The saturation field of the Hubbard model on the chain of corner-sharing tetrahedra

Spin-½ electrons move on an infinite one-dimensional lattice with sites A, B and C in each cell. Each cell's bonds, with the far end's cell offset in brackets, are of three types:
  α: A–B, A–C, B–A(1), C–A(1)
  β: B–C
  γ: A–A(1)
Coordination numbers are 6 for A, and 3 for B and C.

  H = −Σ_bonds t T_ij + Σ_sites U d_i,

with T_ij = Σ_σ (c†_iσ c_jσ + h.c.), n_i = n_i↑ + n_i↓ and d_i = n_i↑ n_i↓. Here t = 1 and U = 2. There is n = 1 electron per site. A field adds −ω times the total Sᶻ. What is the least ω = ω_c at which the state with all spins up is a ground state?

Bounds are rounded outwards (lower ones down, upper ones up), and Lanczos's values of Δ up. Percentages come from the printed bounds.

A lower bound on ω_c. The polarized state cannot hop, and is an eigenstate of H with energy 0 per site. If one flipped spin changes H by Δ, a dilute gas of them wins for ω < −Δ. Apply S⁻_A, summed over the cells R with phase exp(ikR) at k = π. Lanczos's recursion from this state has the diagonal elements 0, 2, 2, 2, 2 and squared couplings 16, 16.5, 103/22, 18164/1133. Two vectors give Δ = 1 − √(1 + 16) ≤ −3.1231, and further ones −4.3175, −4.4618 and −4.5567.
A larger basis has every configuration, up to translation, that H reaches in a few steps from a flip within one site. With 159 of them, the lowest Δ is about −3.952 at k = 0, −3.978 at π/6, −4.063 at π/3, −4.214 at π/2, −4.405 at 2π/3, −4.565 at 5π/6 and −4.626 at π. At k = π the proved bounds are:
steps | configurations | ω_c is at least
1 | 15 | 3.7115
2 | 33 | 4.3855
3 | 51 | 4.5483
4 | 69 | 4.5979
6 | 105 | 4.6219
9 | 159 | 4.6259
12 | 213 | 4.6262
The flip can also fall apart. A hole at k = π changes H by at most −2.0000, and a distant down electron at k = 0 by at most −2.3722, so ω_c ≥ 4.3722, which is no better.

An upper bound. Spread the terms of one cell of H − ωSᶻ − μ Σ n_i over equivalent places in a cluster operator h, or in several (I, II, …). The whole is then a positive sum of symmetric copies of these, so if all spins up is lowest in each, it is an exact ground state. The table has the least ω for which this was proved, with each type of term's total shared equally and with the shares optimized. In equal sharing, each of several clusters counts once for every symmetric copy that it has per cell. The equivalent sites are B ~ C. Sites are named by position, so B1 is site B of cell 1.
row | sites | bonds | equal weights | optimized | excess over 4.6262 | seconds
(a) | B0 C0; A0 B0; A0 A1 | 1β; 1α; 1γ | 11.042 | 7.616 | 65% | <0.1
(b) | A0 B0 C0; A0 B0 A1 | 2α 1β; 2α 1γ | 6.669 | 5.357 | 16% | 0.1
(c) | A0 B0 C0 A1 | 4α 1β 1γ | 5.076 | 5.076 | 9.7% | <0.1
(d) | A0 B0 C0 A1 B1 | 5α 1β 1γ | 5.708 | 5.076 | 9.7% | 0.2
(e) | A0 B0 C0 A1 B1 C1 | 6α 2β 1γ | 5.787 | 5.076 | 9.7% | 0.6
(f) | A0 B0 C0 A1 B1 C1 A2 | 8α 2β 2γ | 5.536 | 4.881 | 5.5% | 2

Row (a), with sites numbered from 1 as listed, has bonds β 12 in I, α 12 in II and γ 12 in III. At ω = 7.62 and μ = 1, take
  h on I = −T_12 − 4.003(Sᶻ_1 + Sᶻ_2)/2.
  h on II = −4 T_12 − 0.458 d_1 + 4 d_2 + 0.229 n_1 − 2 n_2 − 4.663 Sᶻ_1 − 11.237 Sᶻ_2.
  h on III = −T_12 + 2.458(d_1 + d_2)/2 − 1.229(n_1 + n_2)/2 − 2.957(Sᶻ_1 + Sᶻ_2)/2.
All spins up has −2.0015, −9.721 and −2.7075. With Sᶻ lower by ½, 1, 3/2, … the lowest levels exceed that by about 0.0008, 0.002, 2.00, 4.00 on I; 0.002, 0.004, 8.78, 15.90 on II; 0.35, 0.0007, 1.83, 2.96 on III. So ω_c ≤ 7.62. The table's 7.616 has a separate certificate, not shown, with less rounded coefficients.

Row (b) has bonds α 12 13, β 23 in I and α 12 23, γ 13 in II. At ω = 5.36 and μ = 0.146, take
  h on I = −0.576(T_12 + T_13)/2 − T_23 − 0.004 d_1 + 0.664(d_2 + d_3)/2 + 0.116 n_1 + 0.135(n_2 + n_3)/2 − 0.393 Sᶻ_1 − 4.561(Sᶻ_2 + Sᶻ_3)/2.
  h on II = −3.424(T_12 + T_23)/2 − T_13 + 2.004(d_1 + d_3)/2 + 3.336 d_2 − 0.262(n_1 + n_3)/2 − 0.427 n_2 − 4.967(Sᶻ_1 + Sᶻ_3)/2 − 6.159 Sᶻ_2.
All spins up has −2.226 and −6.252. The levels exceed that by about 0.0005, 0.001, 0.002, 0.75, 2.75, 4.95 on I; 0.11, 0.002, 0.002, 2.31, 7.01, 11.13 on II. So ω_c ≤ 5.36. The table's 5.357 has a separate certificate.

Row (c) has bonds α 12 13 24 34, β 23, γ 14. At ω = 5.08 and μ = −0.538, take
  h = −4(T_12 + T_13 + T_24 + T_34)/4 − T_23 − T_14 + 2(d_1 + d_4)/2 + 4(d_2 + d_3)/2 + 0.538(n_1 + n_4)/2 + 1.076(n_2 + n_3)/2 − 5.08(Sᶻ_1 + Sᶻ_4)/2 − 10.16(Sᶻ_2 + Sᶻ_3)/2.
All spins up has −6.006. The levels exceed that by about 0.001, 0.002, 0.13, 0.89, 3.60, 7.48, 11.16, 15.24. So ω_c ≤ 5.08. The table's 5.076 has a separate certificate.

Row (f) is best, and equal weights reach only 5.076. Result: 4.6262 ≤ ω_c ≤ 4.881. So no larger complex can lie more than 0.2548 per flip below the best of the trial states. The upper bound comes from row (f), by a separate certificate that is not shown.